Is there a gap in a four-state chain with the moves 03 ↔ 12 and 21 ↔ 30?

Each site of an infinite chain has the states |0⟩, |1⟩, |2⟩, |3⟩, and H = Σhᵢ, where hᵢ acts on 2 consecutive sites as P₁ + P₂ + 2P₃, with orthogonal projectors on
P₁: |03⟩ − |12⟩
P₂: 2|21⟩ − 3|30⟩
P₃: |02⟩
Bound Δ, the infimum of the positive spectrum over all finite defects and domain walls between zero-energy states.

All bounds are rounded outwards (lower ones down, upper ones up). The percentage width comes from the printed bounds, as does the factor after “at least”, which is rounded down.

The moves conserve the counts N(1) − N(2) and N(1) + N(3). Up to period 3, the repeating patterns on which no term acts are 0, 1, 2, 3, 01, 13, 23, 001, 011, 113, 133, 223 and 233.

Upper bounds. H maps a finite defect in such patterns only to other shapes and positions of it, and any positive level among these is at least Δ. A search of thousands of defects for low levels gave these examples:
- …000 3 000…, …000 12 000… and …000 21 000… form a closed class, which stays in place. On it 26H = [[31,−13,−12], [−13,13,0], [−12,0,60]]. Here the lowest level is at most 0.2146, a root of 26x³ − 104x² + 105x − 18.
- …222 1 222…, …222 30 222… and …222 03 222… form a closed class, which stays in place. On it 26H = [[21,−12,−13], [−12,70,0], [−13,0,13]]. Here the lowest level is at most 0.1003, a root of 13x³ − 52x² + 45x − 4.
- …222 1313 000… belongs to a closed class of 15 shapes, which stays in place. Here the lowest level is at most 0.07326.
- …3131 222… reaches more than 1000 shapes. Keeping 3, 10, 40, 200, 1000 of them, always adding the narrowest neighbour (widths up to 3, 10, 40, 200, 1000), and minimizing ⟨H²⟩/⟨H⟩, which ignores zero modes, gives Δ ≤ 0.293, 0.0562, 0.0222, 0.01954, 0.0194240.

On 3 sites, h₁+h₂ splits the strings on which it acts into connected classes:
002 (and 5 more with this spectrum): 2
003 012 (and 7 more with this spectrum): [[1,−1], [−1,1]]/2, eigenvalues 0, 1
021 030 120: [[60,−12,0], [−12,31,−13], [0,−13,13]]/26, characteristic polynomial 26x³ − 104x² + 105x − 18, eigenvalues 0.215, 1.30, 2.49
031 121 130: [[13,−13,0], [−13,21,−12], [0,−12,18]]/26, characteristic polynomial x(13x² − 26x + 11), eigenvalues 0, (13 − √26)/13, (13 + √26)/13
203 212 302: [[13,−13,0], [−13,21,−12], [0,−12,70]]/26, characteristic polynomial 13x³ − 52x² + 45x − 4, eigenvalues 0.100, 1.09, 2.81
213 303 312: [[8,−12,0], [−12,31,−13], [0,−13,13]]/26, characteristic polynomial x(26x² − 52x + 17), eigenvalues 0, (26 − 3√26)/26, (26 + 3√26)/26

Lower bounds. Let εₘ be the least nonzero level of m consecutive terms with open ends. Terms more than 1 apart commute, so their products are ≥ 0, and ‖h‖ ≤ 2. Squaring the block and adding its translates, as Knabe did, then gives Δ ≥ (mεₘ − 2)/(m − 1), which no length below makes positive. More flexibly, a semidefinite program makes Σᵢⱼhᵢhⱼ/(m − |i − j|) − γΣhᵢ/m + Y⊗1 − 1⊗Y ≥ 0 on the block, where Y acts on the excited states of m − 1 terms, within each class of strings that they connect. Over all translates Y cancels and only distant products are missing, so H² ≥ γH and Δ ≥ γ.
m | largest matrix | εₘ ≥ | in the class of | unknowns in Y | γ | seconds
2 | 3 | 0.1002 | 203 | 3 | fails (≈ −0.86) | 0.02
3 | 6 | 0.0902 | 2031 | 32 | fails (≈ −0.046) | 0.07
4 | 10 | 0.0806 | 20313 | 220 | 0.0194193 | 1
5 | 20 | 0.0732 | 203131 | 1328 | 0.0194193 | 6

What mattered at m = 5. Each version of that inequality is limited by a worst block state (uncertified), whose products at distance 0, 1, … add up to about the best γ, in units of its energy. With Y = 0 it has 21, 26, 19, 24, 10% of its energy on successive terms (averaged over degenerate states), whereas Y forces equal shares.
version | % of its energy in the leading parts of h | products by distance | γ
Y = 0 | P₂: 62, P₃: 28, P₁: 10 | 1.278, −1.468, ≈0, ≈0, ≈0 | none
no products beyond distance 1 | P₂: 60, P₃: 23, P₁: 17 | 1.229, −1.410 | none
full | P₁: 50, P₂: 50 | 1.0000, −0.9806, ≈0, ≈0, ≈0 | 0.0194193

So 0.0194193 ≤ Δ ≤ 0.0194240, a width of 0.024% of the upper bound. The level ε₅ exceeds Δ by a factor of at least 3.7.